Heat-bath dynamics of an Ising chain with a three-spin coupling

Each site of an infinite chain has a spin + or −. A configuration's weight has a factor 2 for each triple of consecutive spins whose product is + and 2 for each + spin. At rate 1 each site is redrawn given all the others. Bound the generator's gap Δ in equilibrium.

All bounds are rounded outwards (lower ones down, upper ones up). The percentage width comes from the printed bounds, as does the percentage after “at least”, which is rounded down.

Minus the generator is H = Σhᵢ, with projectors hᵢ = 1 − (conditional average over site i). In each context, with a dot for that site, the odds of +:− are
16:1 in ++·++ −−·−−
4:1 in ++·+− ++·−− +−·−− −+·++ −−·++ −−·−+
1:1 in ++·−+ +−·++ +−·−+ −+·+− −+·−− −−·+−
1:4 in +−·+− −+·−+

Path coupling gives Δ ≥ κ if a one-site difference between two copies always heals faster, by κ, than it spreads. It spreads to a neighbour at the difference of that neighbour's two flip rates. The worst contexts, one for each net rate:
context | healing rate | spreading rates at offsets −2,−1,1,2 | net
+++−·−−++ | 1 | 3/10, 0, 3/5, 3/10 | −1/5
++++·+++− | 1 | 12/85, 15/34, 15/34, 3/10 | −11/34
++++·++−+ | 1 | 12/85, 15/34, 3/5, 3/10 | −41/85
+++−·+−+− | 1 | 3/10, 15/34, 3/5, 3/10 | −109/170
++−−·−−++ | 1 | 3/10, 3/5, 3/5, 3/10 | −4/5
So it fails.

On 2 free sites (in parentheses) between fixed ones, the nonzero blocks of H are
++(++,+−,−+,−−)++ (and 1 more with this spectrum): [[4,−2,−2,0], [−32,49,0,−17], [−32,0,49,−17], [0,−17,−17,34]]/34, eigenvalues 0, 19/34, 49/34, 2
++(++,+−,−+,−−)+− (and 3 more with this spectrum): [[44,−34,−10,0], [−136,221,0,−85], [−160,0,296,−136], [0,−85,−34,119]]/170, characteristic polynomial x(x − 2)(34x² − 68x + 25), eigenvalues 0, (34 − 3√34)/34, (34 + 3√34)/34, 2
++(++,+−,−+,−−)−+ (and 7 more with this spectrum): [[7,−5,−2,0], [−5,7,0,−2], [−8,0,13,−5], [0,−8,−5,13]]/10, eigenvalues 0, 1 (×2), 2
+−(++,+−,−+,−−)−+ (and 1 more with this spectrum): [[8,−4,−4,0], [−1,2,0,−1], [−1,0,2,−1], [0,−4,−4,8]]/5, eigenvalues 0, 2/5, 8/5, 2

On 3 free sites, the slowest blocks of H are
+−(+++,++−,+−+,+−−,−++,−+−,−−+,−−−)+− (and 1 more with this spectrum): [[9,−2,−2,0,−5,0,0,0], [−8,24,0,−8,0,−8,0,0], [−8,0,21,−8,0,0,−5,0], [0,−2,−2,6,0,0,0,−2], [−5,0,0,0,12,−5,−2,0], [0,−2,0,0,−5,9,0,−2], [0,0,−5,0,−8,0,18,−5], [0,0,0,−8,0,−8,−5,21]]/10, characteristic polynomial x(x − 3)(100x² − 300x + 173)(100x⁴ − 600x³ + 1237x² − 1011x + 256), eigenvalues 0, 0.454, (15 − 2√13)/10, 1.31, 1.69, …
−+(+++,++−,+−+,+−−,−++,−+−,−−+,−−−)−− (and 1 more with this spectrum): [[102,−34,−34,0,−34,0,0,0], [−136,255,0,−34,0,−85,0,0], [−136,0,306,−34,0,0,−136,0], [0,−136,−136,357,0,0,0,−85], [−136,0,0,0,357,−85,−136,0], [0,−85,0,0,−85,204,0,−34], [0,0,−34,0,−34,0,78,−10], [0,0,0,−85,0,−136,−160,381]]/170, eigenvalues 0, 0.419, 0.790, 1.44, 1.80, …

A short certificate, checked exactly, is M = 0.5{h₁,h₂} + 0.5{h₂,h₃} + {h₁,h₃} + ΣᵢΣ_P aᵢ(P) Pᵢ ≥ 0, where h = ΣP, with one projector P for each context:
context | a₁, a₂, a₃ | 1 − Σa
++·++ | 0.2, 0.35, 0.23 | 0.22
++·+− | −0.01, 0.38, 0.41 | 0.22
++·−+ | 0.25, 0.33, 0.2 | 0.22
++·−− | 0.75, −0.2, 0.23 | 0.22
+−·++ | 0.21, 0.35, 0.22 | 0.22
+−·+− | 0.25, 0.4, 0.13 | 0.22
+−·−+ | 0.4, −0.15, 0.53 | 0.22
+−·−− | 0.4, 0.25, 0.13 | 0.22
−+·++ | 0.4, 0.4, −0.02 | 0.22
−+·+− | 0.48, −0.18, 0.48 | 0.22
−+·−+ | 0.15, 0.4, 0.23 | 0.22
−+·−− | −0.15, 0.6, 0.33 | 0.22
−−·++ | 0.2, −0.2, 0.78 | 0.22
−−·+− | 0.3, 0.62, −0.14 | 0.22
−−·−+ | 0.1, 0.25, 0.43 | 0.22
−−·−− | 0.05, 0.7, 0.03 | 0.22
The anticommutators have total weight 1 at each distance up to 2, as in H², and farther terms commute and have products ≥ 0. So the translates of M add up to at most H² − 0.22H, and Δ ≥ 0.22.

The transfer matrix on ++, +−, −+, −− is [[4,1,0,0], [0,0,2,2], [2,2,0,0], [0,0,4,1]]. From x⁴ − 5x³ + 36 = 0 its top eigenvalue is 4.640, with left vector (1, 0.3534, 0.3198, 0.1942) and right (1, 0.6395, 0.7068, 0.7768). Unrounded, these give P(+++) = 0.538, P(++−) = 0.086, P(+−+) = 0.067, P(+−−) = 0.074, P(−++) = 0.086, P(−+−) = 0.055, P(−−+) = 0.074, P(−−−) = 0.020.

Upper bounds. A test function Σₓe^(ikx)uₓ gives Δ ≤ f/S, its Dirichlet form over its variance, per site. Below, [w] is 1 where the string w occurs and 0 elsewhere. For u = [++] at k = 0, f sums probability × rate × |change|² over one direction of each move that contributes: ++(−→+)++ 0.0250 × 16/17 × 4; ++(−→+)+− 0.0160 × 4/5 × 4; ++(−→+)−+ 0.0353 × 1/2 × 1; ++(−→+)−− 0.00971 × 4/5 × 1; −+(−→+)++ 0.0160 × 4/5 × 4; −+(−→+)+− 0.0102 × 1/2 × 4; −+(−→+)−+ 0.0226 × 1/5 × 1; −+(−→+)−− 0.00621 × 1/2 × 1; +−(−→+)++ 0.0353 × 1/2 × 1; +−(−→+)+− 0.0226 × 1/5 × 1; −−(−→+)++ 0.00971 × 4/5 × 1; −−(−→+)+− 0.00621 × 1/2 × 1. S is the Fourier sum of the covariances at all distances, and both come from unrounded values. The best few distinct bounds from each length of string, with k the best multiple of π/2 or π/3 for each u:
u | mean | covariance at distance 0, 1, … | k | S | f | Δ ≤
spin | 0.530 | 0.719, 0.155, 0.0800 | 0 | 1.447 | 0.5316 | 0.368
[++] | 0.624 | 0.235, 0.149, 0.0745 | 0 | 0.834 | 0.283 | 0.340
[+−] | 0.141 | 0.121, −0.0199, 0.00632 | 0 | 0.1143 | 0.06681 | 0.585
[+++] | 0.538 | 0.249, 0.174, 0.110 | 0 | 1.043 | 0.3699 | 0.355
[+−−] | 0.0738 | 0.0684, −0.00545, −0.00545 | 0 | 0.0599 | 0.0515 | 0.860
[++++] | 0.464 | 0.249, 0.185, 0.130, 0.0821 | 0 | 1.209 | 0.4674 | 0.387
Optimizing u on 3, 4, 5, 7, 9 sites (4, 8, 16, 64, 256 parameters, 0.7 s) gives Δ ≤ 0.3237, 0.3226, 0.3224, 0.3223, 0.3223 at k = 0.

Lower bounds. Let εₘ be the least nonzero level of m consecutive terms with the worst fixed boundary. Terms more than 2 apart commute, so their products are ≥ 0, and ‖h‖ ≤ 1. Squaring the block and adding its translates, as Knabe did, then gives Δ ≥ (mεₘ − 2²)/(m − 2), which no length below makes positive. More flexibly, a semidefinite program makes Σᵢⱼhᵢhⱼ/(m − |i − j|) − γΣhᵢ/m + Y⊗1 − 1⊗Y ≥ 0 on the block, where Y acts on the excited states of m − 1 terms, within each class of strings that they connect. Over all translates Y cancels and only distant products are missing, so H² ≥ γH and Δ ≥ γ.
m | largest matrix | εₘ ≥ | that boundary | unknowns in Y | γ | seconds
3 | 8 | 0.4187 | −+…−− | 96 | 0.296 | 0.08
4 | 16 | 0.4211 | −+…+− | 448 | 0.3139 | 0.2
5 | 32 | 0.3743 | −+…+− | 1920 | 0.3205 | 2
6 | 64 | 0.3862 | −+…+− | – | not run | 0.04
7 | 128 | 0.3709 | −+…+− | – | not run | 0.1
8 | 256 | 0.3614 | −+…+− | – | not run | 0.5

What mattered at m = 5. Each version of that inequality is limited by a worst block state (uncertified), whose products at distance 0, 1, … add up to about the best γ, in units of its energy. With Y = 0 it has 19.0, 25.4, 11.2, 25.4, 19.0% of its energy on successive terms, whereas Y forces equal shares.
version | % of its energy in the leading contexts | products by distance | γ
Y = 0 | ++·+−: 19, −+·++: 19, ++·++: 15, ++·−+: 10, the rest: 37 | 1.000, −0.576, −0.269, 0.004, 0.001 | 0.159
no products beyond distance 2 | ++·++: 30, ++·+−: 13, −+·++: 13, ++·−+: 11, the rest: 33 | 1.000, −0.474, −0.217 | 0.309
full | ++·++: 39, ++·+−: 12, −+·++: 12, ++·−+: 12, the rest: 25 | 1.000, −0.480, −0.204, 0.003, 0.001 | 0.3205

So 0.3205 ≤ Δ ≤ 0.3223, a width of 0.56% of the upper bound. The level ε₈ exceeds Δ by at least 12%.